Which solvable potential comes closest to a Navarro–Frenk–White halo?

In the continuum in three dimensions, H = −½∇² + V(r) (ħ = 1, unit mass), with V(r) = −200 ln(1 + r)/r. With n radial nodes, bound the levels (n = 0, ℓ = 3), (n = 1, ℓ = 2), (n = 2, ℓ = 1) and (n = 3, ℓ = 0) by pointwise comparison with solvable potentials. Errors, in brackets, are relative to the binding energy.

Bounds are rounded outwards (lower ones down, upper ones up). Errors and the gap come from the printed numbers.

Let U be V plus the centrifugal term. If U − W ≥ c everywhere, min–max puts each level above c plus W's level, and U − W ≤ c puts it below. Each c is proved in interval arithmetic, for rounded parameters. Only some of the forms tried are listed. On each side the last is the best, leaving aside any that barely improves on a simpler one. Errors are measured from the middle of the node count's interval.

For n = 0, ℓ = 3, U = −200 ln(1 + r)/r + 6/r², and a validated node count gives −132.972 < E < −132.971.
- The Coulomb form, W = ½[s(s − 1)/r² − b/r], has the level ½[−b²/(2n + 2s)²]. With s = 4 and b = 46.3: W = 6/r² − 23.15/r and U − W ≥ −118.55, tightest at r ≈ 0.69. Adding ½[−(46.3/8)²] ≈ −16.75 gives E ≥ −135.3 (1.8%).
- The Pöschl–Teller form, W = ½[α²s(s − 1)/sinh²(αr) − α²b(b + 1) sech²(αr)], has the level ½[−α²(b − s − 2n)²] if b > s + 2n. With α = 1, s = 3.67 and b = 9.96: W = 4.89945/sinh²(r) − 54.5808 sech²(r) and U − W ≥ −113.305, tightest at r ≈ 0.50 and 0.90. Adding ½[−(1·6.29)²] ≈ −19.782 gives E ≥ −133.09 (0.089%).
- From below, the search found no gain from moving s away from 4 in the Coulomb form.
- The oscillator form, W = ½[s(s − 1)/r² + b²r²], has the level ½[b(4n + 2s + 1)]. With s = 4 and b = 7.73: W = 6/r² + 29.87645r² and U − W ≤ −166.02, tightest at r ≈ 0.77. Adding ½[7.73·9] ≈ 34.79 gives E ≤ −131.2 (1.3%).
- Pöschl–Teller, with α = 0.47, s = 4 and b = 38.6: W = 1.3254/sinh²(0.47r) − 168.829452 sech²(0.47r) and U − W ≤ 0.69, tightest at r ≈ 0.74. Adding ½[−(0.47·34.6)²] ≈ −132.23 gives E ≤ −131.5 (1.1%).
- The trigonometric Rosen–Morse form, W = ½[s(s − 1)α²/sin²(αr) − bα cot(αr)], has the level ½[−b²/(2n + 2s)² + α²(n + s)²] inside a wall at π/α. With α = 1.1, s = 5.18 and b = 60: W = 13.099702/sin²(1.1r) − 33 cot(1.1r) and U − W ≤ −132.299, tightest at r ≈ 0.53 and 0.93. Adding ½[5.698² − (60/10.36)²] ≈ −0.537 gives E ≤ −132.83 (0.11%).
- From above, the search found no gain from moving s away from 4 in the oscillator form.
The gap is 0.20%. This is how far the two best curves lie from U:
r | 0.38 | 0.54 | 0.73 | 0.96 | 1.2
probability inside r | 2% | 15% | 49% | 85% | 98%
Pöschl–Teller, below | 0.396 | 0.018 | 0.065 | 0.019 | 0.560
trigonometric Rosen–Morse, above | 0.870 | 0.002 | 0.062 | 0.012 | 0.449

For n = 1, ℓ = 2, U = −200 ln(1 + r)/r + 3/r², and a validated node count gives −128.316 < E < −128.315.
- Coulomb, with s = 3 and b = 46.7: W = 3/r² − 23.35/r and U − W ≥ −118.26, tightest at r ≈ 0.69. Adding ½[−(46.7/8)²] ≈ −17.04 gives E ≥ −135.3 (5.4%).
- Pöschl–Teller, with α = 1, s = 2.7 and b = 10.4: W = 2.295/sinh²(r) − 59.28 sech²(r) and U − W ≥ −112.425, tightest at r ≈ 0.36 and 1.1. Adding ½[−(1·5.7)²] ≈ −16.245 gives E ≥ −128.67 (0.28%).
- Oscillator, with s = 3 and b = 6.84: W = 3/r² + 23.3928r² and U − W ≤ −161.58, tightest at r ≈ 0.89. Adding ½[6.84·11] ≈ 37.62 gives E ≤ −123.9 (3.4%).
- Pöschl–Teller, with α = 0.42, s = 3 and b = 42.6: W = 0.5292/sinh²(0.42r) − 163.819152 sech²(0.42r) and U − W ≤ 0.04, tightest at r ≈ 0.87 and ∞. Adding ½[−(0.42·37.6)²] ≈ −124.69 gives E ≤ −124.6 (2.9%).
- Trigonometric Rosen–Morse, with α = 1.2, s = 4.06 and b = 49.4: W = 8.944992/sin²(1.2r) − 29.64 cot(1.2r) and U − W ≤ −134.351, tightest at r ≈ 1.1. Adding ½[6.072² − (49.4/10.12)²] ≈ 6.520 gives E ≤ −127.83 (0.38%).

For n = 2, ℓ = 1, U = −200 ln(1 + r)/r + 1/r², and a validated node count gives −123.712 < E < −123.711.
- Coulomb, with s = 2 and b = 46.1: W = 1/r² − 23.05/r and U − W ≥ −118.7, tightest at r ≈ 0.68. Adding ½[−(46.1/8)²] ≈ −16.6 gives E ≥ −136 (9.9%).
- Pöschl–Teller, with α = 1, s = 1.75 and b = 11: W = 0.65625/sinh²(r) − 66 sech²(r) and U − W ≥ −110.874, tightest at r ≈ 1.2. Adding ½[−(1·5.25)²] ≈ −13.781 gives E ≥ −124.66 (0.77%).
- Oscillator, with s = 2 and b = 5.98: W = 1/r² + 17.8802r² and U − W ≤ −156.44, tightest at r ≈ 1.0. Adding ½[5.98·13] ≈ 38.87 gives E ≤ −117.5 (5.0%).
- Pöschl–Teller, with α = 0.38, s = 2 and b = 46.6: W = 0.1444/sinh²(0.38r) − 160.151152 sech²(0.38r) and U − W ≤ 0.51, tightest at r ≈ 1.0. Adding ½[−(0.38·40.6)²] ≈ −119.01 gives E ≤ −118.5 (4.2%).
- Trigonometric Rosen–Morse, with α = 1.2, s = 3.19 and b = 45.1: W = 5.029992/sin²(1.2r) − 27.06 cot(1.2r) and U − W ≤ −132.24, tightest at r ≈ 0.28 and 1.2. Adding ½[6.228² − (45.1/10.38)²] ≈ 9.95 gives E ≤ −122.2 (1.2%).

For n = 3, ℓ = 0, U = −200 ln(1 + r)/r, and a validated node count gives −119.14 < E < −119.13.
- Coulomb, with s = 1 and b = 46.5: W = −23.25/r and U − W ≥ −118.4, tightest at r ≈ 0.69. Adding ½[−(46.5/8)²] ≈ −16.9 gives E ≥ −136 (14%).
- Pöschl–Teller, with α = 1.1, s = 0.9 and b = 10.6: W = −0.05445/sinh²(1.1r) − 74.3908 sech²(1.1r) and U − W ≥ −112.93, tightest at r ≈ 0.11 and 1.2. Adding ½[−(1.1·3.7)²] ≈ −8.28 gives E ≥ −121.3 (1.8%).
- Oscillator, with s = 1 and b = 5.39: W = 14.52605r² and U − W ≤ −152.31, tightest at r ≈ 1.2. Adding ½[5.39·15] ≈ 40.43 gives E ≤ −111.8 (6.2%).
- Pöschl–Teller, with α = 0.35, s = 1 and b = 50: W = −156.1875 sech²(0.35r) and U − W ≤ 0.27, tightest at r ≈ 1.1 and ∞. Adding ½[−(0.35·43)²] ≈ −113.25 gives E ≤ −112.9 (5.2%).
- Trigonometric Rosen–Morse, with α = 1.2, s = 2.38 and b = 38.4: W = 2.364768/sin²(1.2r) − 23.04 cot(1.2r) and U − W ≤ −129.96, tightest at r ≈ 0.20 and 1.4. Adding ½[6.456² − (38.4/10.76)²] ≈ 14.47 gives E ≤ −115.4 (3.1%).

By these comparisons, the step from (n = 0, ℓ = 3) up to (n = 1, ℓ = 2) is between 4.1 and 5.3, which proves their order.